Density-matrix conditions for a C₁₂H₁₂ hydrocarbon with one square in the Hubbard model

The molecule is C₁₂H₁₂, with the SMILES C=CC(C=C)=CC(=C)C1=CC=C1. Its 12 carbons, numbered in that order, have one π orbital each, and the 12 bonds are 1–2–3–4–5, 6–7–8, 9–10–11–12, 3–6, 7–9 and 9–12. The Hamiltonian is H = −t Σ hᵢⱼ + U Σ nᵢ↑nᵢ↓, where hᵢⱼ = Σσ (c†ᵢσ cⱼσ + h.c.) hops along a bond. Here t = 1 and U = 1.5, so energies are in units of t.

We bound E₀, the lowest energy of this finite lattice model with 12 π electrons and any spin, by minimizing ⟨H⟩ under conditions that every two-electron density matrix obeys. The dual solutions are verified in interval arithmetic.

Bounds are rounded outwards (lower ones down, upper ones up, after a tiny safety margin that can shift even round values). Gaps, gains and their percentages come from the printed numbers.

The Hückel levels are ±2.284, ±1.950, ±1.346, ±1, ±0.408 and 0 (twice), so 12 free electrons leave an open shell, with two in the two orbitals at 0. The best determinant found, which breaks spin symmetry with |n↑ − n↓| up to 0.61, gives E₀ ≤ −9.9031 and a Lanczos vector of spin 0 over 853,776 determinants gives E₀ ≤ −10.3838, a correlation energy of 0.4807.

Averaged over spin rotations and the four permutations of the atoms that preserve H, the one- and two-electron density matrices have 2415 distinct entries, which fix ⟨H⟩ and are tied by ⟨Σnᵢ⟩ = 12 and ⟨c†c(Σnᵢ − 12)⟩ = 0. Condition D asks for ⟨A†A⟩ ≥ 0 for every combination A of products cc, which gives blocks of 78 singlet and 66 triplet pairs. Alone, it lets all 66 electron pairs take the ground state of two electrons with the one-body terms divided by 11. That energy is at least −0.3881 for a singlet and −0.3850 for a triplet, so E₀ ≥ 66×(−0.3881) = −25.6146. This puts 9.26 electrons in one orbital.

Q does the same for c†c†, and G for c†c less a constant, with 144 charge and 144 spin operators. T1 and T2 ask for ⟨A†A + AA†⟩ ≥ 0 with A made of ccc or of c†cc, in which three-electron terms cancel. Here their terms lie on at most two atoms or on one of the 15 connected triples. Symmetry splits the blocks further.

conditions | largest block | seconds | E₀ ≥ | gap/correlation energy
DQ | 49 | 5.9 | −11.653 | 264%
DG | 86 | 16 | −10.521 | 29%
DQG | 86 | 18 | −10.4958 | 23%
DQG + T1 | 96 | 21 | −10.4586 | 16%
DQG + T2 terms within a bond | 86 | 19 | −10.4958 | 23%
DQG + T2 terms on any two atoms | 240 | 29 | −10.4618 | 16%
DQG + T1 + T2 | 297 | 47 | −10.4265 | 8.9%

The optima found violate the missing conditions by these lowest eigenvalues, for A with a unit vector of coefficients over distinct products of spin orbitals.

optimum | Q (singlet, triplet) | G (charge, spin) | T1 (spin ½, 3/2) | T2 (spin ½, 3/2)
D | −4.9, −4.9 | −23, −46 | −3.8, −2.4 | −21, −20
DQ | imposed | −0.43, −0.35 | −0.091, −0.027 | −0.40, −0.30
DG | −0.044, −0.0038 | imposed | −0.032, −0.010 | −0.047, −0.013
DQG | imposed | imposed | −0.0079, −0.0093 | −0.011, −0.013
DQG + T1 | imposed | imposed | imposed | −0.013, −0.0090

A most violated T2 operator at the DQG optimum has 0%, 72% and 28% of its weight on one, two and three atoms. Of the 0.0693 that T1 and T2 gain together, T1 alone brings 54% and T2 within bonds 0%. Taking one block out of DQG lowers its unrounded bound by 0.172 for G's spin block, 0.048 for G's charge block, 0.021 for D's singlets and 0.021 for Q's singlets, and by under 0.001 for D's triplets or Q's triplets. Some of the uncertified optimal moments compare with the symmetry-averaged trial state's as follows.

moment | DQ | DQG | all five | trial state
⟨n₁↑n₁↓⟩ | 0.089 | 0.160 | 0.165 | 0.166
⟨n₂↑n₂↓⟩ | 0.091 | 0.181 | 0.184 | 0.185
⟨n₃↑n₃↓⟩ | 0.097 | 0.185 | 0.198 | 0.203
⟨n₆↑n₆↓⟩ | 0.096 | 0.173 | 0.180 | 0.187
⟨n₇↑n₇↓⟩ | 0.101 | 0.190 | 0.200 | 0.204
⟨h₁₂⟩ | 1.712 | 1.673 | 1.684 | 1.696
⟨h₂₃⟩ | 0.770 | 0.853 | 0.843 | 0.831
⟨h₃₆⟩ | 1.420 | 1.356 | 1.383 | 1.407
⟨h₆₇⟩ | 0.812 | 0.908 | 0.897 | 0.876
⟨h₇₈⟩ | 1.375 | 1.326 | 1.345 | 1.376
⟨S₁·S₂⟩ | −0.882 | −0.408 | −0.406 | −0.409
⟨S₂·S₃⟩ | −0.203 | −0.112 | −0.097 | −0.091
⟨S₃·S₆⟩ | −0.640 | −0.260 | −0.269 | −0.272
⟨S₆·S₇⟩ | −0.219 | −0.127 | −0.111 | −0.101
natural occupation 5 | 1.933 | 1.864 | 1.873 | 1.890
natural occupation 6 | 1.000 | 1.000 | 1.000 | 1.000
natural occupation 7 | 1.000 | 1.000 | 1.000 | 1.000
natural occupation 8 | 0.067 | 0.136 | 0.128 | 0.110

As U varies, the first three rungs give these lower bounds.

U | best determinant | trial spin | E₀ ≤ | DQ | DG | DQG | last gap/correlation energy
−4 | −29.445 | 0 | −30.626 | −264.001 | −31.128 | −31.028 | 34%
1 | −11.226 | 0 | −11.454 | −12.219 | −11.525 | −11.511 | 25%
2 | −8.692 | 0 | −9.431 | −11.179 | −9.643 | −9.607 | 24%
4 | −5.445 | 0 | −6.626 | −9.793 | −7.090 | −7.029 | 34%
8 | −2.926 | 0 | −3.905 | −8.109 | −4.484 | −4.437 | 54%
16 | −1.490 | 0 | −2.067 | −6.252 | −2.522 | −2.503 | 76%